Excited levels of a cored Dehnen halo, bounded by tangent power laws

In the continuum in three dimensions, H = −½∇² + V(r) (ħ = 1, unit mass), with V(r) = −80(1 + 2r)/(1 + r)². A level (n,ℓ) has n radial nodes and angular momentum ℓ. Bound (0,5), (1,4), (3,1), (0,6), (4,0), (1,5), (6,0), (0,12) and (8,1), with errors relative to each level's binding energy.

Bounds are rounded outwards (lower ones down, upper ones up). Errors and gaps come from the printed numbers.

Here V′ = 160r/(1 + r)³ is positive, and V″ = −160(2r − 1)/(1 + r)⁴. If V is a convex function of h(r), each tangent c + a h lies below V and bounds every level from below, by min–max. Concavity gives upper bounds. Any contact radius t is valid. The tables round the best t, and give the tangent's a and c, the level in the potential a h, and the bound that results. Errors are measured from the middle of the node count's intervals, in the last table.

For h = −1/r, rV″ + 2V′ = 480r/(1 + r)⁴ is positive, so V is convex in h. Then a = 160t³/(1 + t)³ and c = −80(1 + 3t)/(1 + t)³. The Coulomb levels give E ≥ c − 0.5a²/N², with N = n + ℓ + 1. This is best where t³V′ = 160t⁴/(1 + t)³ equals N².
level | N | t | a | c | level of a h | lower | error
(0,5) | 6 | 1.28 | 28.3104 | −32.669 | −11.132 | −43.81 | 2.2%
(1,4) | 6 | 1.28 | 28.3104 | −32.669 | −11.132 | −43.9 | 7.2%
(3,1) | 5 | 1.09 | 22.697 | −37.42 | −10.30 | −47.8 | 20%
(0,6) | 7 | 1.46 | 33.448 | −28.911 | −11.416 | −40.33 | 2.0%
(4,0) | 5 | 1.09 | 22.697 | −37.42 | −10.30 | −47.8 | 27%
(1,5) | 7 | 1.46 | 33.45 | −28.91 | −11.42 | −40.4 | 6.5%
(6,0) | 7 | 1.46 | 33.45 | −28.91 | −11.42 | −40.4 | 34%
(0,12) | 13 | 2.7 | 62.174 | −14.372 | −11.437 | −25.81 | 1.2%
(8,1) | 10 | 2.1 | 49.74 | −19.60 | −12.37 | −32.0 | 35%

For h = r², rV″ − V′ = −480r²/(1 + r)⁴ is negative, so V is concave in h. Then a = 80/(1 + t)³ and c = −80(1 + 3t + 3t²)/(1 + t)³. The oscillator gives E ≤ c + M√(0.5a), with M = 4n + 2ℓ + 3. This is best where t³V′ = 160t⁴/(1 + t)³ equals 0.25M².
level | M | t | a | c | level of a h | upper | error
(0,5) | 13 | 1.37 | 6.0096 | −64.547 | 22.535 | −42.01 | 2.0%
(1,4) | 15 | 1.56 | 4.768 | −61.90 | 23.16 | −38.7 | 5.5%
(3,1) | 17 | 1.75 | 3.847 | −59.38 | 23.58 | −35.8 | 10%
(0,6) | 15 | 1.56 | 4.7684 | −61.897 | 23.161 | −38.73 | 2.0%
(4,0) | 19 | 1.95 | 3.116 | −56.89 | 23.72 | −33.1 | 12%
(1,5) | 17 | 1.75 | 3.847 | −59.38 | 23.58 | −35.8 | 5.7%
(6,0) | 27 | 2.8 | 1.458 | −48.00 | 23.05 | −24.9 | 18%
(0,12) | 27 | 2.8 | 1.45794 | −47.995 | 23.053 | −24.94 | 2.2%
(8,1) | 37 | 4.1 | 0.6031 | −38.43 | 20.32 | −18.1 | 24%

A validated node count gives the true levels. They are shown with the gap between the best bounds above, the uncertified mean radius, and the local power 1 + rV″/V′ there:
level | E between | envelope gap | ⟨r⟩ | power
(0,5) | −42.853 and −42.852 | 4.2% | 1.36 | 0.27
(1,4) | −40.95 and −40.94 | 13% | 1.53 | 0.19
(3,1) | −39.81 and −39.80 | 30% | 1.68 | 0.12
(0,6) | −39.537 and −39.536 | 4.0% | 1.55 | 0.18
(4,0) | −37.65 and −37.64 | 39% | 1.86 | 0.05
(1,5) | −37.95 and −37.94 | 12% | 1.72 | 0.10
(6,0) | −30.21 and −30.20 | 51% | 2.64 | −0.18
(0,12) | −25.505 and −25.504 | 3.4% | 2.81 | −0.21
(8,1) | −23.71 and −23.70 | 59% | 3.71 | −0.36

Of the eight steps between these levels in order of energy, the envelopes prove none. Convexity in −1/r itself (Baumgartner–Grosse–Martin) puts (1,4) above (0,5), (4,0) above (3,1) and (1,5) above (0,6), in fact by 1.9, 2.2 and 1.6. Concavity in r² puts (1,4) below (0,6), in fact by 1.4.